Boundary terms in a cluster bound for the t–J–V model on the diamond chain at n = 2/3

Spin-½ electrons move on an infinite one-dimensional lattice with sites A, B and C in each cell, and the operators c are projected so that no site is doubly occupied. Each cell's bonds, with the far end's cell offset in brackets, are A–B, A–C, B–A(1), C–A(1). Coordination numbers are 4 for A, and 2 for B and C.

  H = Σ_bonds [−t T_ij + V n_i n_j + J(S_i·S_j − (1/4) n_i n_j)],

with T_ij = Σ_σ (c†_iσ c_jσ + h.c.), n_i = n_i↑ + n_i↓ and S_i the spin at i. Here t = 1, V = 1 and J = 0.2. There are n = 2/3 electrons per site, or 2 per cell, and e is the ground-state energy per site.

Take the cluster A0 B0 C0 A1 B1 C1 A2 B2, with sites numbered 1 to 8 in that order. Sites are named by position, so B1 is site B of cell 1. Which equalities between the means of equivalent operators raise its lower bound on e most, starting from equal weights?

Bounds are rounded outwards (lower ones down, upper ones up). Gaps and percentages come from the printed numbers.

Averaging a ground state over the lattice's symmetries keeps its energy and gives equivalent terms equal means. The equivalent sites are B ~ C. So if a cluster operator h has the same total coefficient, for each type of term, as one cell of H − μ Σ n_i, then 3e − 2μ = ⟨h⟩, which is at least the lowest level λ of h over all sectors of particle number and Sᶻ. Each bound has its own best μ, and a cluster's means refer to a mixture of the lowest states of h with the right density. The cluster has the bonds 12 13 24 34 45 46 57 67 78. Equal weights give
  h = −(4/9)(T_12 + T_13 + T_24 + T_34 + T_45 + T_46 + T_57 + T_67 + T_78) + (4/45)(S_1·S_2 + S_1·S_3 + S_2·S_4 + S_3·S_4 + S_4·S_5 + S_4·S_6 + S_5·S_7 + S_6·S_7 + S_7·S_8) + (19/45)(n_1 n_2 + n_1 n_3 + n_2 n_4 + n_3 n_4 + n_4 n_5 + n_4 n_6 + n_5 n_7 + n_6 n_7 + n_7 n_8) − μ[(1/3)(n_1 + n_4 + n_7) + 0.4(n_2 + n_3 + n_5 + n_6 + n_8)],
and e ≥ −0.43559 at μ ≈ 3.47. The largest sector has 560 states. Some of the means that should agree are (uncertified)
  T_12 0.567, T_13 0.567, T_24 0.435, T_34 0.435, T_45 0.420, T_46 0.420, T_57 0.516, T_67 0.516, T_78 0.457;
  S_1·S_2 −0.160, S_1·S_3 −0.160, S_2·S_4 −0.022, S_3·S_4 −0.022, S_4·S_5 −0.034, S_4·S_6 −0.034, S_5·S_7 −0.057, S_6·S_7 −0.057, S_7·S_8 −0.005;
  n_1 n_2 0.264, n_1 n_3 0.264, n_2 n_4 0.139, n_3 n_4 0.139, n_4 n_5 0.158, n_4 n_6 0.158, n_5 n_7 0.142, n_6 n_7 0.142, n_7 n_8 0.179;
  n_1 0.438, n_4 0.242, n_7 0.249;
  n_2 0.796, n_3 0.796, n_5 0.852, n_6 0.852, n_8 0.930.

Upper bounds come from trial states. Uncorrelated sites, filled at random, have energy 76/135. A Fermi sea with one fixed spin direction on each site (a net spin of 0.33 per site) gives e ≤ −0.31560. Matrix-product states of bond dimension 16 and 40 give e ≤ −0.37367 and −0.37368. A gap is the distance from a lower bound to −0.37368, relative to the energy 76/135 + 0.37368 ≈ 0.93664 gained over the uncorrelated sites.

If operators F and G are equivalent in the lattice, a multiple of F − G may be added to h, and the best one forces ⟨F⟩ = ⟨G⟩. We write S_ij = ½ c†_i σ c_j + h.c. (σ being the Pauli matrices). For the five types of operator whose means disagree most, among simple ones on up to three orbitals, imposing just the most violated relation gives
  n_6 S_2·S_3 − n_8 S_5·S_6, with mean 0.212: e ≥ −0.43064;
  S_2·S_34 − S_2·S_13, with mean 0.210: e ≥ −0.42783;
  S_2·S_3 − S_5·S_6, with mean 0.205: e ≥ −0.43137;
  n_1 − n_4, with mean 0.196: e ≥ −0.42211;
  n_2 T_13 − n_3 T_24, with mean 0.192: e ≥ −0.43126.
Each step below makes such trials and keeps the best, reoptimizing all coefficients. An arrow is a translation, and ~ another symmetry.
step | F | G | their sites | ⟨F⟩, ⟨G⟩ before | both after | lower bound | its rise as a share of the starting gap
1 | n_1 | n_4 | A0 → A1 | 0.438, 0.242 | 0.313 | −0.42211 | 22%
2 | n_1 S_2·S_3 | n_4 S_5·S_6 | A0 B0 C0 → A1 B1 C1 | 0.021, −0.103 | −0.052 | −0.41946 | 4.3%
3 | n_2 T_13 | n_2 T_34 | B0 A0 C0 ~ B0 C0 A1 | 0.481, 0.340 | 0.400 | −0.41740 | 3.3%
4 | n_8 T_67 | n_2 T_46 | B2 C1 A2 ~ B0 A1 C1 | 0.513, 0.379 | 0.446 | −0.41561 | 2.9%
5 | n_8 T_46 | n_2 T_67 | B2 A1 C1 ~ B0 C1 A2 | 0.458, 0.373 | 0.410 | −0.41062 | 8.1%
6 | n_8 T_57 | n_5 T_24 | B2 B1 A2 → B1 B0 A1 | 0.520, 0.349 | 0.420 | −0.40735 | 5.3%
7 | n_4 n_5 | n_7 n_8 | A1 B1 → A2 B2 | 0.215, 0.118 | 0.180 | −0.39865 | 14%
8 | S_2·S_5 | S_5·S_8 | B0 B1 → B1 B2 | 0.002, −0.289 | −0.001 | −0.39855 | 0.2%
9 | n_5 T_78 | n_2 T_45 | B1 A2 B2 → B0 A1 B1 | 0.551, 0.338 | 0.423 | −0.39137 | 12%

Steps 2, 3, 4, 5, 6, 8 and 9 bring in operators that h did not contain. Rounded to three decimals, which removes step 8, the final certificate, at μ = 2.327, adds to h
  −0.037(n_1 − n_4) + 0.279(n_1 S_2·S_3 − n_4 S_5·S_6) + 0.33(n_2 T_13 − n_2 T_34) + 0.631(n_8 T_67 − n_2 T_46) + 0.37(n_8 T_46 − n_2 T_67) + 0.325(n_8 T_57 − n_5 T_24) + 0.45(n_4 n_5 − n_7 n_8) + 0.182(n_5 T_78 − n_2 T_45).
With 0, 1, 2, … electrons the lowest levels are about 0.00, −1.95, −3.79, −5.04, −5.71, −5.828, −5.828, −5.797, −3.66. The proved minimum gives e ≥ [−5.82830 + 2.327 × 2]/3 ≥ −0.39144. A separate certificate, not shown, has less rounded coefficients, and its own minimum over all particle numbers gives −0.39137.

Optimizing the weights of H's terms imposes 30 relations and gives −0.37689. Whole families add to that:
family | more relations | lower bound | share of that gap closed
+ T_ij | 10 | −0.37673 | 5.0%
+ n_k n_i n_j | 33 | −0.37679 | 3.1%
+ n_i n_j | 10 | −0.37685 | 1.2%
+ S_i·S_j | 10 | −0.37688 | 0.3%
+ the families on up to two orbitals together | 30 | −0.37669 | 6.2%
The single families' largest mismatches at the optimized weights are T_48 −0.088 against T_37 −0.107; n_2 n_3 n_5 0.647 against n_5 n_6 n_8 0.645; n_4 n_8 0.231 against n_1 n_6 0.230; S_5·S_8 0.0014 against S_3·S_6 0.0005.
The last row took 9 s from a warm start, and the nine chosen relations reach 75% of its gain over their starting point.

The gap 0.00301 of the best bound splits among the terms of H by the difference of their uncertified means:
term | coefficient per site | mean in the bound | in the best trial state | part of the gap
T_ij | −4/3 | 0.44497 | 0.43910 | 0.0078
S_i·S_j | 4/15 | −0.04334 | −0.04127 | 0.0006
n_i n_j | 19/15 | 0.18013 | 0.17589 | −0.0054

Result: −0.37669 ≤ e ≤ −0.37368, a gap of 0.32%. The lower bound comes from adding the families on up to two orbitals together, by a separate certificate that is not shown. The best mean-field energy found, −0.31560, is too high by 0.05808 to 0.06109.